Order of two Bloch levels at Γ in a rhombohedral lattice with space group R32

A particle in the infinite continuum has H = −∇² + V, with

V = −C₁ − 0.4 C₂
C₁ = cos(x + z) + cos(y − z) + cos(x − y − z)
C₂ = sin(3x − 2y − z) + sin(3x − y + z) − sin(2x − 3y − z) − sin(2x + y + z) − sin(x − 3y + z) − sin(x + 2y − z)

The coordinates are the phases bᵢ·r of the conventional cell's reciprocal basis, so ∇² = ∂x² + ∂x∂y + ∂y² + 0.75∂z², with energies in units of ħ²b₁²/2m. Reciprocal vectors G = (h, j, l) have integer entries with j + l − h divisible by 3, and |G|² = h² + hj + j² + 0.75l².

At Bloch vector k = (0, 0, 0), sector A is even under (x, y, z) → (−x + y, −x, z), and odd under (−x, −x + y, −z). Sector B is even under (−x, −x + y, −z) and (−x + y, −x, z). Bound their lowest levels, E_A and E_B, and Δ = E_B − E_A.

Bounds are rounded outwards (lower ones down, upper ones up), and each term in a sum's upper bound is rounded up. Percentages and bounds on Δ come from the printed numbers.

Term by term V ≥ −(1×3 + 0.4×6) = −5.4, and subdividing the cell proves V ≥ v = −3.4.

Sector A has symmetrized waves of kinetic energy 1.75, 4, 4.75, …, of which five are needed.

function | kinetic energy t | mean square
f₁ = sin(x + z) − sin(y − z) − sin(x − y − z) | 1.75 | 3/2
f₂ = sin(x − 2z) − sin(y + 2z) − sin(x − y + 2z) | 4 | 3/2
f₃ = sin(2x + 2z) − sin(2y − 2z) − sin(2x − 2y − 2z) | 7 | 3/2
f₄ = cos(3x − 2y + 2z) − cos(3x − y − 2z) − cos(2x − 3y + 2z) + cos(2x + y − 2z) + cos(x − 3y − 2z) − cos(x + 2y + 2z) | 10 | 3
f₅ = cos(4x − 3y − 2z) − cos(4x − y + 2z) − cos(3x − 4y − 2z) + cos(3x + y + 2z) + cos(x − 4y + 2z) − cos(x + 3y − 2z) | 16 | 3

C₁f₁ = −f₂ + (1/2) f₃
C₂f₁ = −(1/2) f₄ + (1/2) f₅
Vf₁ = f₂ − 0.5 f₃ + 0.2 f₄ − 0.2 f₅

So f₁ has energy θ = 1.75, and squared couplings (after normalization) w₂ = 1² = 1, w₃ = 0.5² = 0.25, w₄ = 0.2²×2 = 0.08 and w₅ = 0.2²×2 = 0.08. W = V − v is nonnegative with mean 3.4 in f₁, so Cauchy–Schwarz gives W ≥ |Wf₁⟩⟨Wf₁|/⟨f₁, Wf₁⟩ (Aronszajn). This rank-one term lifts the lowest level of −∇² + v from −1.65 to at least E, for any E between that and the next level, 0.6, at which Σ w/(t + v − E) ≤ 3.4²/(E + 1.65) − 3.4. At E = 0.22 the left side is 1/0.38 + 0.25/3.38 + 0.08/6.38 + 0.08/12.38 ≤ 2.632 + 0.074 + 0.013 + 0.007 = 2.726 and the right is at least 2.781, so E_A ≥ 0.22. V averages 0 in f₂, so f₁ + u f₂ has energy (1.75 + 2 u + 4 u²)/(1 + u²), and u = −0.38 gives E_A ≤ 1.37.

Sector B starts at t = 0, 1.75, 3, …, of which three are needed.

function | t | mean square
g₁ = 1 | 0 | 1
g₂ = cos(x + z) + cos(y − z) + cos(x − y − z) | 1.75 | 3/2
g₃ = sin(3x − 2y − z) + sin(3x − y + z) − sin(2x − 3y − z) − sin(2x + y + z) − sin(x − 3y + z) − sin(x + 2y − z) | 7.75 | 3

C₁g₁ = g₂
C₂g₁ = g₃
Vg₁ = −g₂ − 0.4 g₃

Here θ = 0, and w₂ = 1²×(3/2) = 1.5 and w₃ = 0.4²×3 = 0.48. Now W has mean 3.4, and E = −1.98 lies between −3.4 and −1.65. The sum is 1.5/0.33 + 0.48/6.33 ≤ 4.546 + 0.076 = 4.622, against 3.4²/1.42 − 3.4 ≥ 4.74, so E_B ≥ −1.98. V averages 0 in g₂, so g₁ + u g₂ has energy (−3 u + 2.625 u²)/(1 + 1.5 u²), and u = 0.42 gives E_B ≤ −0.63.

So far −3.35 ≤ Δ ≤ −0.85, which already puts B lower. Now let P project on a sector's n functions of least kinetic energy, listed above or not. Ritz's upper bound ignores the rest. Schur's lower bound keeps the couplings to them, but lowers V to −3.4 among them. Aronszajn's lowers W = V + 3.4 ≥ 0 to WP(PWP)⁻¹PW, and also bounds the second level, which Temple's inequality needs.

sector | n | Ritz (upper) | Schur | Aronszajn | Temple | (upper − best lower)/splitting | time
A | 1 | 1.75 | −0.01 | 0.22 | no bound | 73% | 2 ms
A | 3 | 1.37 | 1.18 | 1.19 | 1.02 | 8.6% | 3 ms
A | 7 | 1.302 | 1.254 | 1.257 | 1.181 | 2.1% | 3 ms
A | 17 | 1.2766 | 1.2690 | 1.2692 | 1.2411 | 0.35% | 4 ms
A | 39 | 1.270592 | 1.270522 | 1.270522 | 1.269923 | 0.0033% | 7 ms
A | 90 | 1.27053004 | 1.27052963 | 1.27052964 | 1.27052340 | 1.9×10⁻⁵% | 15 ms
B | 1 | 0.00 | −2.32 | −1.98 | no bound | 94% | 3 ms
B | 4 | −0.70 | −0.98 | −0.93 | −1.29 | 11% | 3 ms
B | 10 | −0.815 | −0.832 | −0.831 | −0.886 | 0.76% | 4 ms
B | 22 | −0.8254 | −0.8285 | −0.8284 | −0.8448 | 0.14% | 4 ms
B | 51 | −0.827898 | −0.827935 | −0.827934 | −0.828347 | 0.0017% | 9 ms

Hence −2.09846404 ≤ Δ ≤ −2.09842764, and B is lower. Among all the levels at this k (uncertified), E_A is band 4 and E_B is band 1.

First-order perturbation theory gives Δ = −1.75. Second order gives 1.75 − 1/2.25 − 0.25/5.25 − 0.08/8.25 − 0.08/14.25 ≈ 1.243 for A, which is provably too low, by about 1.3% of |Δ|. For B it gives 0 − 1.5/1.75 − 0.48/7.75 ≈ −0.919, which is provably too low, by about 4.3% of |Δ|.

Against E_A ≈ 1.2705, at n = 7 the Ritz value, 1.3017, is 0.0312 too high and the Schur bound, 1.2543, is 0.0162 too low. The omitted part of the state has mean kinetic energy 11 and mean potential −0.5 (uncertified), where the bound assumes −3.4. Giving every omitted function the least of their kinetic energies, 9, makes the Schur bound 1.2334, which multiplies its error by 2.3. Using the floor −5.4 instead makes the Schur bound 1.2271, which multiplies its error by 2.7.